Casimir inequalities for a spin-(½, ½, ½, 5/2) Heisenberg strip with four sites and one triangle per cell

Each cell n ∈ ℤ has spins aₙ, bₙ, cₙ and dₙ of lengths ½, ½, ½ and 5/2 (ħ = 1), and

H = Σₙ [aₙ·bₙ + 2 (aₙ·cₙ + bₙ·cₙ) + cₙ·dₙ + dₙ·dₙ₊₁].

Bound the ground-state energy per cell, e, in exact rationals by adding angular momenta.

Bounds are rounded outwards (lower ones down, upper ones up), but a fraction's decimal after ≈ is rounded to the nearest. The gap and percentages come from the printed bounds, and the one after “at most” is rounded up.

Averaged over n, let x = ⟨aₙ·bₙ⟩, y = ⟨aₙ·cₙ + bₙ·cₙ⟩/2, z = ⟨cₙ·dₙ⟩ and u = ⟨dₙ·dₙ₊₁⟩, so that e = x + 4y + z + u. A block here is two groups of spins, with one coupling inside each and one between them. The pairs in a group of total length A add up to [A(A + 1) − Σs(s + 1)]/2, and groups of lengths A ≥ B have a scalar product in [−B(A + 1), AB]. A block's lowest level, averaged over its images under the lattice's symmetries, is a linear inequality on the means, and a linear program combines these.

Single bonds give x ≥ −3/4, y ≥ −3/4, z ≥ −7/4 and u ≥ −35/4, so e ≥ −3/4 − 3 − 7/4 − 35/4 = −57/4 = −14.25.

Blocks of three spins:
- (a₁ + b₁ + c₁)² ≥ 3/4 (spin ½ or more) puts its three pairs' sum at or above (3/4 − 3×3/4)/2, so x + 2y ≥ −3/4 (the last optimum had −9/4).
- c₁·(a₁ + b₁) ≥ −½×(1 + 1), so y ≥ −1/2 (was −3/4).
- c₁·(b₁ + d₁) ≥ −½×(3 + 1), so y + z ≥ −2 (was −5/2).
- d₂·(d₁ + d₃) ≥ −5/2×(5 + 1), so u ≥ −15/2 (was −35/4).
Then e = (x + 2y) + y + (y + z) + u ≥ −3/4 − 1/2 − 2 − 15/2 = −43/4 = −10.75. An optimal point is x = 1/4, y = −1/2, z = −3/2, u = −15/2.

Blocks of four spins:
- c₁·(a₁ + b₁ + d₁) ≥ −½×(7/2 + 1), so 2y + z ≥ −9/4 (was −5/2).
- d₂·(d₁ + c₂ + d₃) ≥ −5/2×(11/2 + 1), so z + 2u ≥ −65/4 (was −33/2).
Then e = (x + 2y) + y + (1/2)(2y + z) + (1/2)(z + 2u) ≥ −3/4 − 1/2 − 9/8 − 65/8 = −21/2 = −10.5. An optimal point is x = 1/4, y = −1/2, z = −5/4, u = −15/2. Such blocks of five or six gain nothing in x, y, z and u alone.

All two-group blocks of up to six among nine consecutive spins (ordered a₁, b₁, c₁, d₁, a₂, …), with 18 unknowns, stay at −21/2.

From above, take products of blocks in which two groups at full length are coupled to their least total spin. The projection theorem gives the moments, and a bond between blocks has their product. Periods of 1 and 2 cells were searched.
- Single spins, repeated every two cells: point a₁, b₁, d₁, c₂ up and c₁, a₂, b₂, d₂ down. Then x = 1/4, y = −1/4, z = −5/4 and u = −25/4, so e ≤ −33/4 = −8.25.
- Pairs: nothing lower was found.
- Up to five spins, repeated every two cells: couple a₁ + b₁ + d₁ (spin 7/2) with c₁ to total spin 3, pointing up, so that, for example, ⟨a₁·c₁⟩ = −9/28, ⟨c₁·d₁⟩ = −45/28, ⟨aᶻ₁⟩ = 27/56, ⟨dᶻ₁⟩ = 135/56 and ⟨cᶻ₁⟩ = −3/8; likewise a₂ + b₂ + d₂ with c₂, pointing down. Then x = 1/4, y = −9/28, z = −45/28 and u = −18225/3136, so e ≤ −26513/3136 ≈ −8.4544.

Numerically, locally translation-invariant density matrices on 9 spins certify e ≥ −11.021 (1 s for the best cluster tried), and a matrix-product state of bond dimension 32 certifies e ≤ −9.728 (2 s). The gap between the rational bounds −21/2 and −26513/3136 is 2.05, about 21% of |e| ≈ 9.728. By the numerical bounds, the rational lower bound's own error is at most 38% of that gap.

The matrix-product state has x = 0.2500, y = −0.4345, z = −1.1571 and u = −7.0832 (uncertified). Its excess over −21/2, which includes its own error, is the sum of each inequality's slack times its multiplier:

inequality | slack | multiplier | product
x + 2y ≥ −3/4 | 0.1310 | 1 | 0.1310
y ≥ −1/2 | 0.0655 | 1 | 0.0655
2y + z ≥ −9/4 | 0.2239 | 1/2 | 0.1120
z + 2u ≥ −65/4 | 0.9265 | 1/2 | 0.4633

These products, from the rounded means, add up to 0.7718.

With coupling J on the x, z and u bonds, e = Jx + 4y + Jz + Ju. The inequalities above give:

J | optimal x, y, z, u | e ≥
0 to 4/3 | 1/4, −1/2, −5/4, −15/2 | −2 − (17/2)J
4/3 to 2 | −1/4, −1/4, −7/4, −29/4 | −1 − (37/4)J
2 to 8 | −3/4, 0, −7/4, −29/4 | −(39/4)J